The mixture A₂₀B₅ in a two-dimensional trap, with Gaussian forces

20 bosons A of mass 1 and five bosons B of mass 1 move in ℝ², each with p²/2m + ½mx² (ħ = ω = 1). A pair at distance r has V = 0.2 exp(−r²/4) for AA, V = 0.4 exp(−r²/4) for AB and V = 0.2 exp(−r²/4) for BB. E is the ground-state energy.

Bounds, including those on the pairs' levels, are rounded outwards (lower ones down, upper ones up). The gap and its percentage come from the printed numbers.

The total mass is 20 + 5 = 25. Post's identity makes H − 1 a sum of pair terms ½wp² + ½kr² + V, with k = mm′/25 and w = (m + m′)²/(25mm′). Bazley's projection certifies their levels.
pair | number | k | w | √(wk) | first order | level ≥
AA | 190 | 1/25 | 4/25 | 0.08000 | 0.0800 + 0.1333 | 0.1964
AB | 100 | 1/25 | 4/25 | 0.08000 | 0.0800 + 0.2667 | 0.2706
BB | 10 | 1/25 | 4/25 | 0.08000 | 0.0800 + 0.1333 | 0.1964
So E ≥ 1 + 190 × 0.1964 + 100 × 0.2706 + 10 × 0.1964 = 67.3400.

The internal kinetic energy of A₂₀ and B₅ can be reshared, since any normalized mix of pᵢ − P/N, pⱼ − P′/N′ and two species' relative momentum is conjugate to r, with P and P′ their total momenta. A share s from N bosons of total mass M gives like pairs w = 4s/M, and n unlike pairs √w = Σ√(s(N − 1)²/Mn) + √((M + M′)²/25MM′n). A gives 0.77 (was 4/5) to AA and 0.23 (was 1/5) to AB; B gives 0.84 (was 4/5) to AB and 0.16 (was 1/5) to BB (0.28 s to optimize).
pair | w, rounded down | √(wk) | first order | level ≥
AA | 0.77 × 1/5 ≥ 0.15400 | 0.07849 | 0.0785 + 0.1342 | 0.1956
AB | [√(0.23 × 361/2000) + √(0.84 × 4/125) + √(1/400)]² ≥ 0.17447 | 0.08354 | 0.0835 + 0.2628 | 0.2729
BB | 0.16 × 4/5 ≥ 0.12800 | 0.07155 | 0.0716 + 0.1382 | 0.1917
Now E ≥ 1 + 190 × 0.1956 + 100 × 0.2729 + 10 × 0.1917 = 67.3710.

From above take exp(−½Σar²), with a = 0.024 for AA, 0.0082 for AB and 0.042 for BB. A pair has ⟨r²⟩ = R and ⟨exp(−r²/4)⟩ = (1 + R/4)^(−1), where R is its resistance in a network of conductances a. Modes within A have stiffness 20 × 0.024 + 5 × 0.0082 = 0.521 and within B have stiffness 20 × 0.0082 + 5 × 0.042 = 0.374. Energies are rounded up.
pair | R | (1/2)a(1/m + 1/m′) | (1/2)kR | ⟨V⟩ | all such pairs
AA | 2/0.521 ≈ 3.839 | 0.0240 | 0.0768 | 0.1021 | 38.5510
AB | (19/20)/0.521 + (4/5)/0.374 + 1/0.8200 ≈ 5.182 | 0.0082 | 0.1037 | 0.1743 | 28.6200
BB | 2/0.374 ≈ 5.348 | 0.0420 | 0.1070 | 0.0856 | 2.3460
With the centre of mass, E ≤ 70.5170.

So 67.3710 ≤ E ≤ 70.5170. The gap 3.1460 is 8.3% of the trial state's Σ|⟨V⟩| = 37.7, and resharing gained little. Gaussians of the unrounded widths overshoot the reshared levels by totals of 0.6381 for AA, 2.1934 for AB and 0.1287 for BB, leaving 0.1858 for the trial state's extra kinetic energy and rounding.

Changing only AB gives:
V for AB | A's share to AB | Post | reshared | upper
−0.4 exp(−r²/4) | 0.796 | 18.240 | 22.114 | 23.531
0.2 exp(−r²/4) | 0.2 | 59.920 | 59.920 | 60.847
0.8 exp(−r²/4) | 0.39 | 74.690 | 75.016 | 85.219